A ground-state mean from energy bounds: an Ising model with transverse fields on some sites on a tetrahedron

Each site has a spin ½ with Pauli matrices X, Y, Z, and a string is a product of these. Enclose ⟨O⟩ in any ground state, for
  (a) H = −3Z₁Z₂ − 3Z₁Z₃ − 3Z₁Z₄ − 3Z₂Z₃ − 3Z₂Z₄ − 3Z₃Z₄ − 3X₁ − X₃
    O = X₁ + X₃
  (b) H = −Z₁Z₂ − Z₁Z₃ − Z₁Z₄ − Z₂Z₃ − Z₂Z₄ − Z₃Z₄ − 2X₂
    O = X₂
  (c) H = −Z₁Z₂ − Z₁Z₃ − Z₁Z₄ − Z₂Z₃ − Z₂Z₄ − Z₃Z₄ − X₄
    O = Z₁Z₂ + Z₁Z₃ + Z₁Z₄ + Z₂Z₃ + Z₂Z₄ + Z₃Z₄

Bounds are rounded outwards (lower ones down, upper ones up). Percentages come from the rounded numbers as printed.

(a) For an upper bound, take these blocks side by side (unnormalized, with Z = 1 on ↑):
  6|↑↑⟩ + |↓↑⟩ on sites 1 and 3, with ⟨X₁⟩ = 12/37, ⟨Z₁⟩ = ⟨Z₁Z₃⟩ = 35/37, ⟨X₃⟩ = 0, ⟨Z₃⟩ = 1
  |↑↑⟩ on sites 2 and 4, with ⟨Z₂⟩ = ⟨Z₄⟩ = ⟨Z₂Z₄⟩ = 1
A term's mean is the product of its parts' means in the blocks. This gives ⟨H⟩ = −3·(35/37) − 3·(35/37) − 3·(35/37) − 3 − 3 − 3 − 3·(12/37) = −684/37 ≤ −18.4864.

If K = H + λO has ⟨K⟩ ≥ L in every state, then in a ground state λ⟨O⟩ is at least L minus the trial energy.

For λ = 1, K = −3Z₁Z₂ − 3Z₁Z₃ − 3Z₁Z₄ − 3Z₂Z₃ − 3Z₂Z₄ − 3Z₃Z₄ − 2X₁. On any set of mutually anticommuting strings P, Σ⟨P⟩² ≤ 1, because the operator Σ⟨P⟩P has the mean Σ⟨P⟩² and squares to that same number. These inequalities can be added with weights. The weighted sets
  1 × {Z₁Z₂, X₁}
  1 × {Z₁Z₃, X₁}
  1 × {Z₂Z₃}
  1 × {Z₁Z₄, X₁}
  1 × {Z₂Z₄}
  1 × {Z₃Z₄}
add up to ⟨Z₁Z₂⟩² + ⟨Z₁Z₃⟩² + ⟨Z₁Z₄⟩² + ⟨Z₂Z₃⟩² + ⟨Z₂Z₄⟩² + ⟨Z₃Z₄⟩² + 3⟨X₁⟩² ≤ 6. By Cauchy–Schwarz, with each squared coupling divided by its coefficient in that sum,
  ⟨K⟩² ≤ 6·(9 + 9 + 9 + 9 + 9 + 9 + 4/3) = 332,
so ⟨O⟩ ≥ (−√332 + 18.4864) ≥ 0.265.

For λ = −1, K = −3Z₁Z₂ − 3Z₁Z₃ − 3Z₁Z₄ − 3Z₂Z₃ − 3Z₂Z₄ − 3Z₃Z₄ − 4X₁ − 2X₃. The weighted sets
  1 × {Z₁Z₂, X₁}
  1 × {Z₁Z₃, X₁}
  1 × {Z₂Z₃, X₃}
  1 × {Z₁Z₄, X₁}
  1 × {Z₂Z₄}
  1 × {Z₃Z₄, X₃}
add up to ⟨Z₁Z₂⟩² + ⟨Z₁Z₃⟩² + ⟨Z₁Z₄⟩² + ⟨Z₂Z₃⟩² + ⟨Z₂Z₄⟩² + ⟨Z₃Z₄⟩² + 3⟨X₁⟩² + 2⟨X₃⟩² ≤ 6. By Cauchy–Schwarz,
  ⟨K⟩² ≤ 6·(9 + 9 + 9 + 9 + 9 + 9 + 16/3 + 4/2) = 368,
so ⟨O⟩ ≤ (√368 − 18.4864) ≤ 0.697.

Hence 0.265 ≤ ⟨O⟩ ≤ 0.697, which is 11% of [−2, 2]. Numerically (uncertified) ⟨O⟩ ≈ 0.430.

(b) For an upper bound, take these blocks side by side:
  |↑↑⟩ on sites 1 and 3, with ⟨Z₁⟩ = ⟨Z₃⟩ = ⟨Z₁Z₃⟩ = 1
  3|↑↑⟩ + |↓↑⟩ on sites 2 and 4, with ⟨X₂⟩ = 3/5, ⟨Z₂⟩ = ⟨Z₂Z₄⟩ = 4/5, ⟨Z₄⟩ = 1
This gives ⟨H⟩ = −4/5 − 1 − 1 − 4/5 − 4/5 − 1 − 2·(3/5) = −33/5 = −6.6.

For λ = 1/2, K = −Z₁Z₂ − Z₁Z₃ − Z₁Z₄ − Z₂Z₃ − Z₂Z₄ − Z₃Z₄ − (3/2)X₂. The weighted sets
  1 × {Z₁Z₂, X₂}
  1 × {Z₁Z₃}
  1 × {Z₂Z₃, X₂}
  1 × {Z₁Z₄}
  1 × {Z₂Z₄, X₂}
  1 × {Z₃Z₄}
add up to ⟨Z₁Z₂⟩² + ⟨Z₁Z₃⟩² + ⟨Z₁Z₄⟩² + ⟨Z₂Z₃⟩² + ⟨Z₂Z₄⟩² + ⟨Z₃Z₄⟩² + 3⟨X₂⟩² ≤ 6. By Cauchy–Schwarz,
  ⟨K⟩² ≤ 6·(1 + 1 + 1 + 1 + 1 + 1 + (9/4)/3) = 81/2,
so ⟨O⟩ ≥ (−√(81/2) + 6.6)/(1/2) ≥ 0.472.

For λ = −1/2, K = −Z₁Z₂ − Z₁Z₃ − Z₁Z₄ − Z₂Z₃ − Z₂Z₄ − Z₃Z₄ − (5/2)X₂. The weighted sets
  4 × {Z₁Z₂, X₂}
  3 × {Z₁Z₃}
  4 × {Z₂Z₃, X₂}
  3 × {Z₁Z₄}
  4 × {Z₂Z₄, X₂}
  3 × {Z₃Z₄}
add up to 4⟨Z₁Z₂⟩² + 3⟨Z₁Z₃⟩² + 3⟨Z₁Z₄⟩² + 4⟨Z₂Z₃⟩² + 4⟨Z₂Z₄⟩² + 3⟨Z₃Z₄⟩² + 12⟨X₂⟩² ≤ 21. By Cauchy–Schwarz,
  ⟨K⟩² ≤ 21·(1/4 + 1/3 + 1/3 + 1/4 + 1/4 + 1/3 + (25/4)/12) = 763/16,
so ⟨O⟩ ≤ (√(763/16) − 6.6)/(1/2) ≤ 0.612.

Hence 0.472 ≤ ⟨O⟩ ≤ 0.612, which is 7.0% of [−1, 1]. Numerically ⟨O⟩ ≈ 0.555.

(c) For an upper bound, take these blocks side by side:
  |↑↑⟩ on sites 1 and 3, with ⟨Z₁⟩ = ⟨Z₃⟩ = ⟨Z₁Z₃⟩ = 1
  6|↑↑⟩ + |↑↓⟩ on sites 2 and 4, with ⟨Z₂⟩ = 1, ⟨X₄⟩ = 12/37, ⟨Z₄⟩ = ⟨Z₂Z₄⟩ = 35/37
This gives ⟨H⟩ = −1 − 1 − 35/37 − 1 − 35/37 − 35/37 − 12/37 = −228/37 ≤ −6.1621.

For λ = 1/2, K = −(1/2)Z₁Z₂ − (1/2)Z₁Z₃ − (1/2)Z₁Z₄ − (1/2)Z₂Z₃ − (1/2)Z₂Z₄ − (1/2)Z₃Z₄ − X₄. The weighted sets
  4 × {Z₁Z₂}
  4 × {Z₁Z₃}
  4 × {Z₂Z₃}
  5 × {Z₁Z₄, X₄}
  5 × {Z₂Z₄, X₄}
  5 × {Z₃Z₄, X₄}
add up to 4⟨Z₁Z₂⟩² + 4⟨Z₁Z₃⟩² + 5⟨Z₁Z₄⟩² + 4⟨Z₂Z₃⟩² + 5⟨Z₂Z₄⟩² + 5⟨Z₃Z₄⟩² + 15⟨X₄⟩² ≤ 27. By Cauchy–Schwarz,
  ⟨K⟩² ≤ 27·((1/4)/4 + (1/4)/4 + (1/4)/5 + (1/4)/4 + (1/4)/5 + (1/4)/5 + 1/15) = 873/80,
so ⟨O⟩ ≥ (−√(873/80) + 6.1621)/(1/2) ≥ 5.717.

For λ = −1/2, K = −(3/2)Z₁Z₂ − (3/2)Z₁Z₃ − (3/2)Z₁Z₄ − (3/2)Z₂Z₃ − (3/2)Z₂Z₄ − (3/2)Z₃Z₄ − X₄. The weighted sets
  1 × {Z₁Z₂}
  1 × {Z₁Z₃}
  1 × {Z₂Z₃}
  1 × {Z₁Z₄, X₄}
  1 × {Z₂Z₄, X₄}
  1 × {Z₃Z₄, X₄}
add up to ⟨Z₁Z₂⟩² + ⟨Z₁Z₃⟩² + ⟨Z₁Z₄⟩² + ⟨Z₂Z₃⟩² + ⟨Z₂Z₄⟩² + ⟨Z₃Z₄⟩² + 3⟨X₄⟩² ≤ 6. By Cauchy–Schwarz,
  ⟨K⟩² ≤ 6·((9/4)/1 + (9/4)/1 + (9/4)/1 + (9/4)/1 + (9/4)/1 + (9/4)/1 + 1/3) = 83,
so ⟨O⟩ ≤ (√83 − 6.1621)/(1/2) ≤ 5.897.

Hence 5.717 ≤ ⟨O⟩ ≤ 5.897, which is 1.5% of [−6, 6]. Numerically ⟨O⟩ ≈ 5.846.